Casimir bounds for a Heisenberg magnet in a field on a tree of eight sites

Site i has spin sᵢ and spin vector Sᵢ (ħ = 1). Enclose the lowest eigenvalue E₀ of
  (a) H = S₁·S₂ + 2S₂·S₃ + 2S₃·S₄ + S₃·S₅ + 2S₅·S₆ + 2S₆·S₇ + 2S₇·S₈ − 4Σᵢ Sᵢᶻ, with spin 2 on sites 1 and 4; 3/2 on sites 2, 5 and 6; 1 on sites 3, 7 and 8
  (b) H = 2S₁·S₂ − S₂·S₃ + 2S₃·S₄ + 2S₃·S₅ − S₅·S₆ + 2S₆·S₇ + 2S₇·S₈ − 2Σᵢ Sᵢᶻ, with all spins 1/2

Bounds are rounded outwards (lower ones down, upper ones up). Percentages come from the rounded numbers as printed.

(a) Giving each term its own lowest eigenvalue, E₀ ≥ −161/2. Larger blocks can do better, and the addition of angular momenta solves some of them.

If the spins of two groups of sites add up to p ≥ q, the scalar product of their spin vectors is at least −q(p + 1). Two groups of sites whose spins add up to p and q have, at total spin S, a scalar product of at least [S(S+1) − p(p+1) − q(q+1)]/2. When a block's field μ equals one of its allowed values of S, S(S+1)/2 − μS is least there. Allowing single bonds to take shares of the field, write H as the sum of the left sides in
  (1/7)(−S₁·S₂) ≥ −3/7
  (8/7)[S₁·S₂ − (7/2)(S₁ + S₂)ᶻ] ≥ (8/7)[(63/4 − 6 − 15/4)/2 − 49/4] = −74/7
  2S₂·S₃ ≥ −2·1·(5/2) = −5
  2[S₃·S₄ − 2(S₃ + S₄)ᶻ] ≥ 2[(6 − 2 − 6)/2 − 4] = −10
  S₃·S₅ ≥ −1·(5/2) = −5/2
  2[S₅·S₆ − 2(S₅ + S₆)ᶻ] ≥ 2[(6 − 2·(15/4))/2 − 4] = −19/2
  2S₆·S₇ ≥ −5
  2[S₇·S₈ − 2(S₇ + S₈)ᶻ] ≥ 2[(6 − 2·2)/2 − 4] = −6
The shared terms add up: −1/7 + 8/7 = 1 for S₁·S₂; −(8/7)·(7/2) = −4 for S₁ᶻ, S₂ᶻ; −2·2 = −4 for S₃ᶻ, S₄ᶻ, S₅ᶻ, S₆ᶻ, S₇ᶻ, S₈ᶻ. So E₀ ≥ −49.

Allowing stars (a site with some of its neighbours), write H as the sum of the left sides in
  (1/2)(−S₁ᶻ) ≥ −1
  2(−S₈ᶻ) ≥ −2
  S₁·S₂ − (7/2)(S₁ + S₂)ᶻ ≥ (63/4 − 6 − 15/4)/2 − 49/4 = −37/4
  (6/7)S₂·S₃ ≥ −(6/7)·1·(5/2) = −15/7
  (7/4)[S₃·S₄ − 2(S₃ + S₄)ᶻ] ≥ (7/4)[(6 − 2 − 6)/2 − 4] = −35/4
  S₅·S₆ − 2(S₅ + S₆)ᶻ ≥ (6 − 2·(15/4))/2 − 4 = −19/4
  S₇·S₈ − 2(S₇ + S₈)ᶻ ≥ (6 − 2·2)/2 − 4 = −3
  (1/7)[S₃·(S₂ + S₄) − (7/2)(S₂ + S₃ + S₄)ᶻ] ≥ (1/7)[(63/4 − 2 − 63/4)/2 − 49/4] = −53/28
  (25/28)S₃·(S₂ + S₅) ≥ −(25/28)·1·4 = −25/7
  (3/28)S₃·(S₂ + S₄ + S₅) ≥ −(3/28)·1·6 = −9/14
  S₆·(S₅ + S₇) − 2(S₅ + S₆ + S₇)ᶻ ≥ (6 − 15/4 − 35/4)/2 − 4 = −29/4
  S₇·(S₆ + S₈) ≥ −1·(7/2) = −7/2
Here −1/2 − 1·(7/2) = −4 for S₁ᶻ; −2 − 1·2 = −4 for S₈ᶻ; −1·(7/2) − (1/7)·(7/2) = −4 for S₂ᶻ; 6/7 + 1/7 + 25/28 + 3/28 = 2 for S₂·S₃; 7/4 + 1/7 + 3/28 = 2 for S₃·S₄; −(7/4)·2 − (1/7)·(7/2) = −4 for S₃ᶻ, S₄ᶻ; 1 + 1 = 2 for S₅·S₆, S₇·S₈, S₆·S₇; −1·2 − 1·2 = −4 for S₅ᶻ, S₆ᶻ, S₇ᶻ; 25/28 + 3/28 = 1 for S₃·S₅. So E₀ ≥ −191/4 = −47.75.

For an upper bound, take the state with
  S₂ + S₄ (spin 7/2) and S₃ coupled to spin 5/2 up, with scalar product −9/2 and ⟨S₂ᶻ⟩ = 135/98, ⟨S₃ᶻ⟩ = −5/7, ⟨S₄ᶻ⟩ = 90/49
  S₅ + S₇ (spin 5/2) and S₆ coupled to spin 1 up, with scalar product −21/4 and ⟨S₅ᶻ⟩ = 21/20, ⟨S₆ᶻ⟩ = −3/4, ⟨S₇ᶻ⟩ = 7/10
  S₁ᶻ = 2, S₈ᶻ = 1
In a group of sites at its largest spin p, Sᵢ acts as sᵢ/p times the group's spin, and an inner bond gives sᵢsⱼ. The moments follow from a rule: if spins p and q are coupled to total spin S with Sᶻ = S, the first has the mean z component [S(S+1) + p(p+1) − q(q+1)]/(2S + 2). A bond between separate factors of the state gives ⟨Sᵢᶻ⟩⟨Sⱼᶻ⟩. This gives ⟨H⟩ = 2·(135/98) + 2·(−27/14) + 2·(−18/7) + (−5/7)·(21/20) + 2·(−63/20) + 2·(−21/10) + 2·(7/10) − 4·(13/2) ≤ −42.0948.

Hence −47.75 ≤ E₀ ≤ −42.0948, a gap of 13% of the trial energy's depth below the spectrum's mean (at 0).

(b) Term by term, E₀ ≥ −16.

Allowing single bonds to take shares of the field, write H as the sum of the left sides in
  −S₂·S₃ ≥ −1/4
  −S₅·S₆ ≥ −1/4
  2(−S₅ᶻ) ≥ −1
  2(−S₆ᶻ) ≥ −1
  2[S₁·S₂ − (S₁ + S₂)ᶻ] ≥ 2[(2 − 2·(3/4))/2 − 1] = −3/2
  2[S₃·S₄ − (S₃ + S₄)ᶻ] ≥ −3/2
  2S₃·S₅ ≥ −2·(1/2)·(3/2) = −3/2
  2S₆·S₇ ≥ −3/2
  2[S₇·S₈ − (S₇ + S₈)ᶻ] ≥ −3/2
So E₀ ≥ −10.

Allowing stars, write H as the sum of the left sides in
  −S₂·S₃ ≥ −1/4
  −S₅·S₆ ≥ −1/4
  2[S₁·S₂ − (S₁ + S₂)ᶻ] ≥ −3/2
  (2/3)S₃·(S₄ + S₅) ≥ −(2/3)·(1/2)·2 = −2/3
  (4/3)[S₃·(S₄ + S₅) − (3/2)(S₃ + S₄ + S₅)ᶻ] ≥ (4/3)[(15/4 − 3/4 − 2)/2 − 9/4] = −7/3
  (2/3)S₇·(S₆ + S₈) ≥ −2/3
  (4/3)[S₇·(S₆ + S₈) − (3/2)(S₆ + S₇ + S₈)ᶻ] ≥ −7/3
Here 2/3 + 4/3 = 2 for S₃·S₄, S₃·S₅, S₆·S₇, S₇·S₈; −(4/3)·(3/2) = −2 for S₃ᶻ, S₄ᶻ, S₅ᶻ, S₇ᶻ, S₆ᶻ, S₈ᶻ. So E₀ ≥ −8.

For an upper bound, take the state with
  S₄ + S₅ (spin 1) and S₃ coupled to spin 1/2 up, with scalar product −1 and ⟨S₃ᶻ⟩ = −1/6, ⟨S₄ᶻ⟩ = ⟨S₅ᶻ⟩ = 1/3
  S₆ + S₈ (spin 1) and S₇ coupled to spin 1/2 up, with scalar product −1 and ⟨S₆ᶻ⟩ = ⟨S₈ᶻ⟩ = 1/3, ⟨S₇ᶻ⟩ = −1/6
  the singlet S₁·S₂ = −3/4
This gives ⟨H⟩ = 2·(−3/4) + 2·(−1/2) + 2·(−1/2) − (1/3)·(1/3) + 2·(−1/2) + 2·(−1/2) − 2 = −137/18 ≤ −7.6111.

Hence −8 ≤ E₀ ≤ −7.6111, a gap of 5.1% of the trial energy's depth below the spectrum's mean (at 0). Numerically (uncertified) E₀ ≈ −7.6798, so the lower bound has 82% of the slack.